The ground-state spin of Fe₁₁ as an 11-site fragment of the kagome lattice

All 11 sites are Fe³⁺ (s = 5/2). H = Σ J Sᵢ·Sⱼ over 14 bonds (model values, cm⁻¹):
J = 20 on 1–3, 1–4, 2–3, 2–6, 3–4, 3–6, 5–7, 6–8, 6–9, 7–8, 7–10, 8–9, 8–10, 10–11
Without diagonalizing, which total spin from 1/2 to 55/2 has the least energy E(S)? M is the total Sᶻ.

Bounds are rounded outwards (lower ones down, upper ones up). Differences and the percentage come from the printed bounds.

Lieb–Mattis fails on the loop 1–3–4–1, with its 3 antiferromagnetic bonds. A best collinear state turns 3, 5, 6, 10 down and frustrates 1–4, 3–6, 7–8, 8–9, for an energy −1750 + 2×500 = −750 and |M| = 15/2. Others tie with it at |M| = 5/2. A matrix-product state certifies E(3/2) ≤ −1223.9. Any sector with a lower bound above that is out.

Split H − 40M into solvable pieces, whose minima add up to a lower bound. S(A) sums the spins on the sites A, and a ⊗ b → c gives the sizes of two spins and of their sum. M′ is a piece's own M:
  20 S₅·S₇ − 40M′ is least at 5/2 ⊗ 5/2 → 1: 20×(−7.75) − 40×1 = −195; likewise S₁₀·S₁₁
  10 S(1,3,4)² − 40M′ is least at spin 3/2: 10×3.75 − 40×(3/2) = −22.5
  10 S(2,3,6)² is least at spin 1/2: 10×0.75 = 7.5
  10 S(6,8,9)² − 40M′ is least at spin 3/2: 10×3.75 − 40×(3/2) = −22.5
  10 S(7,8,10)² is least at spin 1/2: 10×0.75 = 7.5
The pieces' fields total 40 on 1, 3…11; 0 on 2. The field missing on single spins costs at most 40×(5/2) = 100. Subtract the squares' s(s+1) terms, 1050. The sum is −2×195 − 22.5 + 7.5 − 22.5 + 7.5 − 100 − 1050 = −1570, so at M = S, E(S) ≥ −1570 + 40S. That reaches −1223.9 at S ≈ 8.65, and excludes S ≥ 19/2.

A moment bound minimizes ⟨H⟩ requiring only ⟨O†O⟩ ≥ 0 for spin polynomials O of a given degree (at degree 3, scalars and vectors on connected sites), and that S² acts as S(S+1) in the moments used. Optimality adds two facts about a sector's lowest state: ⟨[H, Sᵢ·Sⱼ×Sₖ]⟩ = 0, and ⟨[O, [H, O]]⟩ ≥ 0 for O = Σ c Sᵢ·Sⱼ. Certified bounds on E(S) (costs are for S = 3/2), with a dash where one wasn't run:
S | multiplets | degree 1 (32 moments, <0.1 s) ≥ | degree 2 (696, 0.4 s) ≥ | + optimality (696, 0.8 s) ≥ | + degree 3 (1941, 4 s) ≥ | trial ≤
1/2 | 727,650 | −1389.1 | −1245.9 | −1239.5 | −1225.6 | −1215.4
3/2 | 1,394,855 | −1397.4 | −1251.7 | −1245.3 | −1230.2 | −1223.9
5/2 | 1,949,156 | −1400.1 | −1251.9 | −1245.5 | −1229.8 | −1221.1
7/2 | 2,352,680 | −1397.5 | −1246.0 | −1239.7 | −1224.1 | −1212.8
9/2 | 2,586,220 | −1389.9 | −1233.8 | −1227.8 | −1212.2 | –
11/2 | 2,650,165 | −1377.2 | −1215.6 | – | – | –
13/2 | 2,562,406 | −1359.4 | −1191.1 | – | – | –
15/2 | 2,353,890 | −1336.2 | −1160.4 | – | – | –
17/2 | 2,062,830 | −1307.1 | −1122.9 | – | – | –
The spins not listed are already excluded.

Degree 1 removes none; degree 2 removes S = 11/2 to 17/2; optimality removes none; degree 3 removes S = 9/2. E(3/2) is enclosed to 6.3 cm⁻¹ (0.51% of 1223.9). The bounds don't decide among S = 1/2 to 7/2. The trial energy for S = 5/2 is 2.8 cm⁻¹ above that for 3/2, and E(5/2) is enclosed to 8.7.

Uncertified mean ⟨Sᶻᵢ⟩ at M = S = 3/2 in the last relaxation (trial state in brackets): 0.37 (0.32) on {1,4}, 1.77 (1.81) on {2}, −0.83 (−0.79) on {3}, 0.08 (0.11) on {5,11}, −0.86 (−0.93) on {6}, −0.14 (−0.12) on {7,10}, 0.29 (0.25) on {8}, 0.48 (0.53) on {9}. Over all sites they add up to M, apart from rounding.